Local energies of the spin-½ XX AB₂ chain

Each cell n ∈ ℤ has spins aₙ, bₙ and cₙ of length ½ (ħ = 1), and

H = Σₙ [aˣₙbˣₙ + aʸₙbʸₙ + aˣₙcˣₙ + aʸₙcʸₙ + bˣₙaˣₙ₊₁ + bʸₙaʸₙ₊₁ + cˣₙaˣₙ₊₁ + cʸₙaʸₙ₊₁].

Bound the ground-state energy per cell, e, by Barta's inequality with Jastrow functions.

Bounds are rounded outwards (lower ones down, upper ones and ⟨H⟩ up), but a fraction's decimal after ≈ is rounded to the nearest. Gaps come from the printed bounds.

Turning every aₙ by π about z leaves no positive off-diagonal element. The ground state is then nonnegative, so for any ψ > 0, e is an average of the local energy Hψ/ψ per cell over configurations, and at least its minimum. A pattern lists the sites in the order a₁, b₁, c₁, a₂, … and repeats.

For ψ = 1 the local energy is 0 on ↑↑↑, −1 on ↑↑↓, −2 on ↑↓↓, −0.5 on ↑↑↑↑↑↓ and −1.5 on ↑↑↓↑↓↓, and a search of all patterns finds nothing lower than −2.

For ψ = Πₙ u^(2 bᶻₙcᶻₙ), lowering aᶻₙ and raising bᶻₙ multiplies ψ by u^(2cᶻₙ); lowering aᶻₙ and raising cᶻₙ, by u^(2bᶻₙ); lowering bᶻₙ and raising aᶻₙ₊₁, by u^(−2cᶻₙ); lowering cᶻₙ and raising aᶻₙ₊₁, by u^(−2bᶻₙ) (with the values before the move).

pattern | local energy | at u = 7/5
↑↑↑ | 0 | 0.0000
↑↑↓ | −u | −1.4000
↑↓↓ | −2u⁻¹ | −1.4286
↑↑↑↑↑↓ | −0.5u | −0.7000
↑↑↓↑↓↓ | −u⁻¹ − 0.5u | −1.4143

Each piece of the local energy depends on at most three consecutive spins, so a configuration is a path through overlapping words, and the lowest is a cycle. The table shows a few, including the lowest from a search of them all, the pattern ↑↓↓, so e ≥ −10/7 ≈ −1.4286.

For ψ = Πₙ u^(2 (aᶻₙbᶻₙ + aᶻₙcᶻₙ + bᶻₙaᶻₙ₊₁ + cᶻₙaᶻₙ₊₁)), lowering aᶻₙ and raising bᶻₙ multiplies ψ by u^(−2bᶻₙ₋₁ − 2cᶻₙ₋₁ − 2cᶻₙ + 2aᶻₙ₊₁); lowering aᶻₙ and raising cᶻₙ, by u^(−2bᶻₙ₋₁ − 2cᶻₙ₋₁ − 2bᶻₙ + 2aᶻₙ₊₁); lowering bᶻₙ and raising aᶻₙ₊₁, by u^(−2aᶻₙ + 2cᶻₙ + 2bᶻₙ₊₁ + 2cᶻₙ₊₁); lowering cᶻₙ and raising aᶻₙ₊₁, by u^(−2aᶻₙ + 2bᶻₙ + 2bᶻₙ₊₁ + 2cᶻₙ₊₁).

pattern | local energy | at u = 8/9
↑↑↑ | 0 | 0.0000
↑↑↓ | −1 | −1.0000
↑↓↓ | −2u⁴ | −1.2486
↑↑↑↑↑↓ | −0.5u⁻² | −0.6328
↑↑↑↓↓↓ | −u⁻² | −1.2656
↑↓↑↓↑↑↓↓↑↑↓↓ | −0.5 − u² | −1.2901

With words of six spins, the search finds no cycle below the pattern ↑↓↑↓↑↑↓↓↑↑↓↓, so e ≥ −209/162 ≈ −1.2901.

For ψ = Πₙ u^(2 (aᶻₙbᶻₙ + aᶻₙcᶻₙ + bᶻₙaᶻₙ₊₁ + cᶻₙaᶻₙ₊₁)) v^(2 aᶻₙaᶻₙ₊₁), lowering aᶻₙ and raising bᶻₙ multiplies ψ by u^(−2bᶻₙ₋₁ − 2cᶻₙ₋₁ − 2cᶻₙ + 2aᶻₙ₊₁) v^(−2aᶻₙ₋₁ − 2aᶻₙ₊₁); lowering aᶻₙ and raising cᶻₙ, by u^(−2bᶻₙ₋₁ − 2cᶻₙ₋₁ − 2bᶻₙ + 2aᶻₙ₊₁) v^(−2aᶻₙ₋₁ − 2aᶻₙ₊₁); lowering bᶻₙ and raising aᶻₙ₊₁, by u^(−2aᶻₙ + 2cᶻₙ + 2bᶻₙ₊₁ + 2cᶻₙ₊₁) v^(2aᶻₙ + 2aᶻₙ₊₂); lowering cᶻₙ and raising aᶻₙ₊₁, by u^(−2aᶻₙ + 2bᶻₙ + 2bᶻₙ₊₁ + 2cᶻₙ₊₁) v^(2aᶻₙ + 2aᶻₙ₊₂).

pattern | local energy | at u = 11/13, v = 15/16
↑↑↑ | 0 | 0.0000
↑↑↓ | −v⁻² | −1.1378
↑↓↓ | −2u⁴v⁻² | −1.1665
↑↑↑↑↑↓ | −0.5u⁻²v⁻² | −0.7946
↑↑↑↓↓↓ | −u⁻²v² | −1.2276
↑↑↓↑↓↓ | −1.5u²v⁻² | −1.2219

With words of seven spins, the search finds no cycle below the pattern ↑↑↑↓↓↓, so e ≥ −1.2276.

A matrix-product state of bond dimension 32 gives e ≤ −1.157. Each row below optimizes one factor for every product of z components of its type and of even degree. Distances count places in the order above. The factors printed above were simplified, so a row of the same type can do better. A gap is the distance to −1.157 as a fraction of |e| ≈ 1.157.

products | factors | e ≥ | gap | some lowest patterns | ⟨H⟩ in ψ | time
pairs, distance ≤ 1 | 3 | −1.415 | 22% | ↓↑↑, ↑↑↓↓↓↑, ↑↓↑↓↑↓ | −0.942 | 0.01 s
pairs, distance ≤ 2 | 6 | −1.281 | 11% | ↑↑↑↓↓↓, ↑↑↓↓↓↑, ↑↓↑↓↑↓ | −1.088 | 0.02 s
pairs, distance ≤ 3 | 9 | −1.225 | 5.9% | ↑↑↑↓↓↓, ↑↑↓↑↓↓, ↑↑↓↓↑↓ | −1.102 | 0.02 s
pairs, distance ≤ 4 | 12 | −1.213 | 4.8% | ↑↑↑↓↓↓, ↑↓↑↓↑↓, ↑↓↓↓↑↑ | −1.116 | 0.08 s
pairs, distance ≤ 5 | 15 | −1.200 | 3.7% | ↑↑↓↓↑↓, ↑↑↓↓↓↑, ↑↓↑↓↑↓ | −1.130 | 0.2 s
degree ≤ 4, distance ≤ 3 | 12 | −1.225 | 5.9% | ↑↑↑↓↓↓, ↑↑↓↓↑↓, ↑↑↓↓↓↑ | −1.076 | 0.04 s
degree ≤ 4, distance ≤ 4 | 24 | −1.209 | 4.5% | ↑↑↑↓↓↓, ↑↑↓↓↑↓, ↑↓↑↑↓↓ | −1.085 | 0.3 s

So local energies and that state give −1.200 ≤ e ≤ −1.157. The lower bound comes from the optimized factors of the row “pairs, distance ≤ 5”, by a separate certificate that is not printed. For comparison, locally translation-invariant density matrices on nine spins give e ≥ −1.182 (0.8 s), a gap of 0.025, which is 1.7 times narrower than the 0.043 of local energies. Altogether, with those density matrices, −1.182 ≤ e ≤ −1.157.